Choosing moments to bound the energy of an acyclic C₁₄H₁₆ hydrocarbon in the Pariser–Parr–Pople model

The molecule is C₁₄H₁₆, with the SMILES C=CC=CC(=CC=C)C(=C)C(=C)C=C. Its 14 carbons, numbered in that order, have one π orbital each, and the 13 bonds are 1–2–…–8, 9–10, 11–12, 13–14, 5–9, 9–11 and 11–13. The Hamiltonian is H = −t Σ hᵢⱼ + U Σ nᵢ↑nᵢ↓ + Σ Vᵢⱼ(nᵢ − 1)(nⱼ − 1), where hᵢⱼ = Σσ (c†ᵢσ cⱼσ + h.c.) hops along a bond. Here t = 2.4 eV and U = 8 eV. The geometry is idealized as flat, with bonds of 1.4 Å and 120° angles; 1–2–3–4, 2–3–4–5, 3–4–5–9, 4–5–6–7, 4–5–9–10, 5–6–7–8, 5–9–11–13 and 9–11–13–14 are trans. The last sum has each pair of atoms once. At r Å apart, Vᵢⱼ is the screened form U/(2√(1 + 0.6117r²)) rounded to 0.01 eV, which at the shortest distances gives 2.70 eV at 1.40 Å, 1.87 eV at 2.42 Å and 1.66 eV at 2.80 Å.

E₀ is the lowest energy of this finite lattice model with 14 π electrons. Which of nine families of constraints raise a lower bound on it most?

Bounds are rounded outwards (lower ones down, upper ones up), and in the table of candidates, shares between 1.5% and 2% are rounded down. Unless stated otherwise, gaps and percentages come from the printed numbers.

The Hückel levels are ±5.364, ±4.251, ±3.689, ±2.872, ±1.999, ±1.274 and ±0.745 eV, so 14 free electrons close a shell below a gap of 1.490 eV, at a total of −40.39 eV. With the interaction, the best determinant found, which breaks spin symmetry with |n↑ − n↓| up to 0.68, gives E₀ ≤ −22.307 eV, and a matrix-product state of bond dimension 200 gives E₀ ≤ −25.203 eV. Their difference, 2.896 eV, serves as the correlation energy.

A ground state makes the matrix ⟨A†B⟩ positive semidefinite for A, B in any list of operators, and has ⟨A†(Σnᵢ − 14)⟩ = 0, so the least ⟨H⟩ under these conditions is a lower bound. The first list has 1, cᵢσ, nᵢ, nᵢ↑nᵢ↓, cᵢ↑cᵢ↓, the spins Sᵢ and their adjoints. Averaging over spin rotations and particle–hole conjugation leaves 427 unknown moments, and the bound is −40.391 eV, which up to rounding is no better than dropping the interaction. No state has the optimal moments found. They make atom 11 empty, single and double with probabilities p₀ = 0.000, p₁ = 1.000 and p₂ = 0.000, for which Cauchy–Schwarz limits √(⟨h₉,₁₁⟩² + ⟨h₁₁,₁₂⟩² + ⟨h₁₁,₁₃⟩²) to √(8p₁)(√p₀ + √p₂) = 0.00, yet they have √(0.752² + 1.653² + 0.826²) = 2.00.

At atom 5 the equations of motion are
  [c₅↑, H] = −2.4c₄↑ − 2.4c₆↑ − 2.4c₉↑ + 8n₅↓c₅↑ + φc₅↑,
  [n₅↓c₅↑, H] = 8n₅↓c₅↑ + φn₅↓c₅↑ − 2.4(n₅↓c₄↑ − S⁻₅c₄↓ + c†₄↓c₅↑c₅↓) − 2.4(n₅↓c₆↑ − S⁻₅c₆↓ + c†₆↓c₅↑c₅↓) − 2.4(n₅↓c₉↑ − S⁻₅c₉↓ + c†₉↓c₅↑c₅↓),
where φ = 2.7(n₄ − 1) + 2.7(n₆ − 1) + 2.7(n₉ − 1) + 1.87(n₃ − 1) + … is the potential of the other atoms.
They suggest some of these nine candidates, each taken together with adjoints, spin-rotated images and i ↔ j:
- Hubbard operators: nᵢ↓cᵢ↑ on the 14 atoms
- bond hops: c†ᵢσ cⱼσ′ on the 13 bonds
- bond pairs: cᵢσ cⱼσ′ on the 13 bonds
- spin-dressed electrons: Sᶻᵢcⱼ↑ + S⁻ᵢcⱼ↓ on the 13 bonds
- pair-dressed holes: c†ⱼ↓cᵢ↑cᵢ↓ on the 13 bonds
- spin twists: Sᵢ×Sⱼ on the 13 bonds
- assisted hops: Σσ (nᵢ,−σ − ½)c†ᵢσ cⱼσ on the 13 bonds
- distant spin dressings: Sᶻᵢcₖ↑ + S⁻ᵢcₖ↓ on the 15 pairs i, k two bonds apart
- three-site density matrices: ρ ⪰ 0 on the 15 connected triples

Each round tries every candidate left. The table gives the share of the remaining gap that it closes, and the best is kept. A row ends when its family is kept, and too large means over 3500 moments. We stop after six rounds. Figures for sets whose bounds aren't printed use unrounded values.

candidate | round 1 | round 2 | round 3 | round 4 | round 5 | round 6
Hubbard operators | 82% | 11% | 21% | 26%
bond hops | 89%
bond pairs | 52% | 11% | 8% | 5% | 1% | 0.4%
spin-dressed electrons | 0% | 21% | 47%
pair-dressed holes | 52% | 1.7% | <0.1% | 8% | 11% | too large
spin twists | 0% | 0% | 27% | 3% | 1% | 4%
assisted hops | 46% | 10% | 17% | 18% | 12% | 14%
distant spin dressings | 0% | 0.2% | 3% | 12% | 24%
three-site density matrices | 74% | 24%

round | added | moments | largest block | seconds for the kept set | E₀ ≥ | gap/correlation energy
1 | bond hops | 880 | 28 | 0.9 | −26.896 | 58%
2 | three-site density matrices | 1358 | 28 | 3.2 | −26.494 | 45%
3 | spin-dressed electrons | 1610 | 40 | 5.1 | −25.884 | 24%
4 | Hubbard operators | 1826 | 54 | 7.4 | −25.704 | 17%
5 | distant spin dressings | 2685 | 84 | 14 | −25.586 | 13%
6 | assisted hops | 3441 | 84 | 23 | −25.532 | 11%

The spin-dressed electrons work together with the bond hops: they raise the bound by under 0.001 eV in round 1, but by 0.350 eV in round 2. Once the bond hops are in, the gain from Hubbard operators falls from 12.440 eV to 0.185 eV. Leaving one family out of the final set multiplies its gap by 2.8 (bond hops), 1.51 (three-site density matrices), 1.84 (spin-dressed electrons), 1.44 (Hubbard operators), 1.34 (distant spin dressings) and 1.16 (assisted hops).

Here are some uncertified moments of the optima found, beside the trial state's. Some spin correlations are left out.

moment | round 1 | round 2 | round 6 | trial state
⟨n₁↑n₁↓⟩ | 0.118 | 0.125 | 0.123 | 0.126
⟨n₂↑n₂↓⟩ | 0.144 | 0.156 | 0.156 | 0.157
⟨n₃↑n₃↓⟩ | 0.139 | 0.140 | 0.154 | 0.156
⟨n₄↑n₄↓⟩ | 0.141 | 0.137 | 0.153 | 0.156
⟨n₅↑n₅↓⟩ | 0.153 | 0.152 | 0.171 | 0.175
⟨h₁₂⟩ | 1.471 | 1.482 | 1.528 | 1.570
⟨h₂₃⟩ | 1.003 | 0.969 | 0.902 | 0.847
⟨h₃₄⟩ | 1.318 | 1.355 | 1.399 | 1.438
⟨h₄₅⟩ | 1.044 | 0.990 | 0.906 | 0.846
⟨h₅₆⟩ | 1.201 | 1.253 | 1.260 | 1.312
⟨S₁·S₂⟩ | – | −0.408 | −0.434 | −0.451
⟨S₂·S₃⟩ | – | −0.204 | −0.162 | −0.136
⟨S₃·S₄⟩ | – | −0.379 | −0.372 | −0.373
⟨S₄·S₅⟩ | – | −0.235 | −0.162 | −0.129

The mean occupations per one-electron orbital, each rounded on its own, are:

level | round 1 | round 2 | round 6 | trial state
−5.364 | 1.964 | 1.966 | 1.951 | 1.949
−4.251 | 1.949 | 1.949 | 1.935 | 1.932
−3.689 | 1.933 | 1.930 | 1.924 | 1.920
−2.872 | 1.918 | 1.917 | 1.897 | 1.889
−1.999 | 1.886 | 1.884 | 1.861 | 1.855
−1.274 | 1.830 | 1.837 | 1.796 | 1.800
−0.745 | 1.732 | 1.742 | 1.685 | 1.721
0.745 | 0.268 | 0.258 | 0.316 | 0.279
1.274 | 0.170 | 0.163 | 0.204 | 0.200
1.999 | 0.114 | 0.116 | 0.139 | 0.146
2.872 | 0.082 | 0.083 | 0.103 | 0.111
3.689 | 0.067 | 0.070 | 0.076 | 0.080
4.251 | 0.051 | 0.051 | 0.065 | 0.068
5.364 | 0.036 | 0.034 | 0.049 | 0.051

With the multipliers checked in interval arithmetic, the families kept give −25.532 ≤ E₀ ≤ −25.203 eV. For the plain Hubbard model on the same graph, in units of t, here is the bracket with the first list and Hubbard operators, and the share of it that one more family closes.

model | Hubbard, U = 1t | Hubbard, U = 2t | Hubbard, U = 4t
E₀ ≤ | −13.648 | −11.091 | −7.597
E₀ ≥ | −13.846 | −11.668 | −8.714
bond hops | 0% | 5% | 10%
bond pairs | 0% | 0% | 0%
spin-dressed electrons | 58% | 58% | 57%
pair-dressed holes | 15% | 11% | 8%
spin twists | 0% | 0% | 0%
assisted hops | 0% | 0% | 0%
distant spin dressings | 42% | 39% | 32%
three-site density matrices | 17% | 27% | 35%